Sums of squares for a spin-½ chain with XXZ, XZX and XZ terms

Each site n ∈ ℤ has a spin ½, with Pauli matrices Xₙ, Yₙ, Zₙ, and

H = Σₙ [−XₙXₙ₊₁Zₙ₊₂ + 0.5 XₙZₙ₊₁Xₙ₊₂ − 1.5 XₙZₙ₊₁].

Bound the ground-state energy per site, e, by writing H as a constant plus squares.

Bounds are rounded outwards (lower ones down, upper ones up), but values after ≈ are rounded to the nearest. Gaps come from the printed numbers.

Term by term, e ≥ −3. Anticommuting terms do better, with a term shared among its translates where that helps: (−0.75X₁Z₂ − X₂X₃Z₄ − 0.75X₂Z₃)² = 2.125, which leaves 0.5X₁Z₂X₃, so e ≥ −√2.125 − 0.5 ≥ −1.958.

A square A†A has a nonnegative mean, and a Pauli string's lies in [−1, 1]. Write ≃ for equality once summed over translates.
A = 2 − X₁Z₂ − X₄Z₅ + X₁Z₂X₃ − X₂X₃Z₄ − X₃X₄Z₅ has A†A = 9 − 4X₁Z₂ − 4X₄Z₅ + 4X₁Z₂X₃ − 4X₂X₃Z₄ − 4X₃X₄Z₅ ≃ 9 − 8X₁Z₂ − 8X₁X₂Z₃ + 4X₁Z₂X₃.
B = 1 − X₁Z₂ − X₂Z₃ has B†B = 3 − 2X₁Z₂ − 2X₂Z₃ ≃ 3 − 4X₁Z₂.
The summand of H is then ≃ 0.125 A†A + 0.125 B†B − 1.5, so e ≥ −1.5.

A better choice:
C = 7 − Z₄ − 4X₁Z₂ − X₃Z₄ − 3X₄Z₅ + 4X₁Z₂X₃ − 2X₂X₃Z₄ − 3X₃X₄Z₅ has C†C = 105 + 4X₂ − 12X₃ − 14Z₄ − 56X₁Z₂ + 4X₂X₃ − 14X₃Z₄ − 42X₄Z₅ + 56X₁Z₂X₃ − 28X₂X₃Z₄ − 42X₃X₄Z₅ ≃ 105 − 8X₁ − 14Z₁ + 4X₁X₂ − 112X₁Z₂ − 70X₁X₂Z₃ + 56X₁Z₂X₃.
D = 7 + 2Z₃ − 4X₂Z₃ − 4X₃Z₄ − 2X₁X₂Z₃ − 2X₂X₃Z₄ − 2X₃X₄Z₅ has D†D = 97 + 16X₁ + 28Z₃ − 8X₁X₂ − 56X₂Z₃ − 56X₃Z₄ − 28X₁X₂Z₃ − 28X₂X₃Z₄ − 28X₃X₄Z₅ ≃ 97 + 16X₁ + 28Z₁ − 8X₁X₂ − 112X₁Z₂ − 84X₁X₂Z₃.
The summand of H is then ≃ (1/112) C†C + (1/224) D†D − 307/224, so e ≥ −307/224 ≈ −1.3705.

Matrix-product states of bond dimension χ give e ≤ −1.149 (χ = 2), −1.169 (χ = 4) and −1.171 (χ = 8 to 32). From its unrounded means, the best has ⟨C†C⟩ = 15 and ⟨D†D⟩ = 14.67. With their weights these contribute 0.134 + 0.065 = 0.199, which up to rounding is its excess over −307/224. The best product state found has −1.1022, which puts the correlation energy at about 0.0688. Gaps to −1.171 below are fractions of that.

A semidefinite program finds the best squares built from all strings, of limited length, in a window of sites, with leftover terms of H bounded by their size:

most factors | most sites spanned | window | strings | e ≥ | gap | time
1 | 1 | 4 | 13 | −3 | 27× | 0.01 s
1 | 1 | 12 | 37 | −3 | 27× | 0.03 s
2 | 2 | 4 | 40 | −1.408 | 344% | 0.04 s
2 | 2 | 10 | 112 | −1.387 | 314% | 0.4 s
2 | 3 | 6 | 100 | −1.279 | 157% | 0.2 s
3 | 3 | 4 | 112 | −1.321 | 218% | 0.2 s
3 | 3 | 6 | 208 | −1.214 | 63% | 3 s
2 | 3 | 10 | 184 | −1.270 | 144% | 3 s

So −1.214 ≤ e ≤ −1.171. The lower bound comes from the row (3, 3, 6), by a separate certificate that is not printed. The row (2, 3, 6) falls from −1.279 to −1.327 when the squares may not use Zₙ anywhere, −1.322 without Xₙ, −1.306 without XₙXₙ₊₁, −1.301 without XₙZₙ₊₂, −1.298 without XₙYₙ₊₁, −1.296 without XₙZₙ₊₁, −1.294 without XₙXₙ₊₂ and −1.289 without ZₙXₙ₊₁. Other strings, which it uses no more than these, were not tested.

uncertified mean | best row's optimum | trial state
XₙXₙ₊₁Zₙ₊₂ | 0.300 | 0.231
XₙZₙ₊₁Xₙ₊₂ | −0.282 | −0.478
XₙZₙ₊₁ | 0.515 | 0.467
Xₙ | 0.057 | −0.133
Zₙ | −0.222 | −0.363
XₙXₙ₊₁ | −0.070 | −0.217